Closed-form bounds for a 16-site piece of the square lattice in the Hubbard model

The sites, with one orbital each, lie on a square grid:

     1   2
 3   4   5   6   7
 8   9  10  11  12
    13  14
    15  16

The 22 nearest-neighbour bonds are 1–2, 3–4–5–6–7, 8–9–10–11–12, 13–14, 15–16, 1–4, 2–5, 3–8, 4–9, 5–10, 6–11, 7–12, 9–13, 10–14, 13–15 and 14–16. The Hamiltonian is H = −t Σ hᵢⱼ + U Σ nᵢ↑nᵢ↓, where hᵢⱼ = Σσ (c†ᵢσ cⱼσ + h.c.) hops along a bond. Here t = 1 and U = 12, so energies are in units of t.

We bracket E₀, the lowest energy of this finite lattice model with 16 electrons, from the bond graph and its spectrum. Working figures are rounded, while bounds come from interval arithmetic.

Bounds are rounded outwards (lower ones down, upper ones up), and working figures to the nearest. Gaps and percentages come from the printed bounds, and a percentage after “at least” is rounded down.

The graph is bipartite, with the eight sites 1, 3, 5, 7, 9, 11, 14 and 15 on one sublattice and eight on the other, so by Lieb's theorem the ground state has spin 0. Its adjacency matrix A has two zero eigenvalues, and the others are ±x, where y = x² solves y⁷ − 22y⁶ + 173y⁵ − 616y⁴ + 1013y³ − 706y² + 166y − 12 = 0. So x = 3.0978, 2.1889, 2.0541, 1.4142, 1.0208, 0.4569 and 0.3771. Dropping the repulsion gives E₀ ≥ −2Σx ≥ −21.220.

At half filling the repulsion equals 6Σ(nᵢ − 1)². Give each site all of its repulsion and half of each hop. Its d neighbours act as one orbital with hopping √d/2, so that star's lowest energy is 3 − √(9 + d). With eight of degree 2, four of degree 3 and four of degree 4, E₀ ≥ −8×0.3167 − 4×0.4642 − 4×0.6056 = −6.8128.

Langer and Mattis's bound splits H − 48 by spin, into two copies of Tσ + 3Σsᵢ(nᵢσ − ½), where Tσ is one spin's hopping and sᵢ = 2nᵢ,−σ − 1 = ±1 is conserved. With s the diagonal matrix of those signs, each is at least −½tr√(A² + 9 − 3(As + sA)). Changing sign on one sublattice reverses only the last term, so by concavity it can be dropped:
E₀ ≥ 48 − tr√(A² + 9) ≈ 48 − 2(4.3124 + 3.7137 + 3.6358 + 3.3166 + 3.1689 + 3.0346 + 3.0236) − 2×3 = −6.4112, and the certified bound is E₀ ≥ −6.412.

Counting closed walks avoids the eigenvalues. From tr A² = 44, Jensen's inequality gives E₀ ≥ 48 − 16√(11/4 + 9) ≥ −6.846. The graph has 22 bonds, 44 two-bond paths, 92 three-bond paths, 20 three-armed stars, seven 4-cycles, 32 tailed 4-cycles and six 6-cycles, so tr A⁴ = 2×22 + 4×44 + 8×7 = 276 and tr A⁶ = 2×22 + 12×44 + 6×92 + 12×20 + 48×7 + 12×32 + 12×6 = 2156. The Gauss rule with these moments of y = x² has nodes at the roots of 155y² − 1397y + 1168, 0.933 and 8.080, with weights 11.932 and 4.068. It can only overestimate √(y + 9), whose fourth derivative is negative, so E₀ ≥ −6.418, which recovers 99% of the 0.434 that Jensen lost.

For upper bounds, let the two spins fill the negative levels of −A with opposite staggered potentials ±Δ. At Δ = 5.8, with ω = √(x² + Δ²), each eigenvalue ±x contributes −x²/ω to the hopping energy and Δ/ω to the total staggered moment.

x | eigenvalues | ω | x²/ω | Δ/ω
3.0978 | 2 | 6.5754 | 1.4594 | 0.8821
2.1889 | 2 | 6.1993 | 0.7729 | 0.9356
2.0541 | 2 | 6.1530 | 0.6857 | 0.9426
1.4142 | 2 | 5.9699 | 0.3350 | 0.9715
1.0208 | 2 | 5.8891 | 0.1769 | 0.9849
0.4569 | 2 | 5.8180 | 0.0359 | 0.9969
0.3771 | 2 | 5.8122 | 0.0245 | 0.9979
0.0000 | 2 | 5.8000 | 0.0000 | 1.0000

The hopping energy is −6.9806, and the moment per site is m = 0.96394. Each site's double occupancy is (1 − mᵢ²)/4, and uneven moments only lower the total, so this spin-density wave's repulsion is at most 48(1 − m²) ≈ 3.3993, and E₀ ≤ −3.581. A self-consistent unrestricted determinant reaches −3.586, with |n↑ − n↓| = 0.97 (1, 2, 3, 7, 8, 12, 15, 16), 0.96 (6, 11, 13, 14) and 0.95 (4, 5, 9, 10) on the sites in brackets.

A product of singlets puts the two-electron ground state on 1–2, 3–8, 4–9, 5–10, 6–11, 7–12, 13–15 and 14–16 (6 − √40 = −0.3246 each). The other 14 bonds average to zero, so E₀ ≤ −2.596.

With the unrestricted determinant, −6.412 ≤ E₀ ≤ −3.586, a gap of 79% of that state's binding energy from separate sites. A matrix-product state of bond dimension 200 reaches −4.504, so at least 32% of that gap is on the upper side. Redoing the closed-form constructions at other U gives:

U | E₀ ≥ | ≤ spin-density wave | ≤ product of singlets | gap to the best of these
0.5 | −19.590 | −19.260 | −14.124 | 1.7%
1 | −18.182 | −17.338 | −12.492 | 4.9%
2 | −15.875 | −13.875 | −9.888 | 14%
4 | −12.552 | −9.260 | −6.627 | 36%
8 | −8.602 | −5.226 | −3.777 | 65%
16 | −5.061 | −2.713 | −1.969 | 87%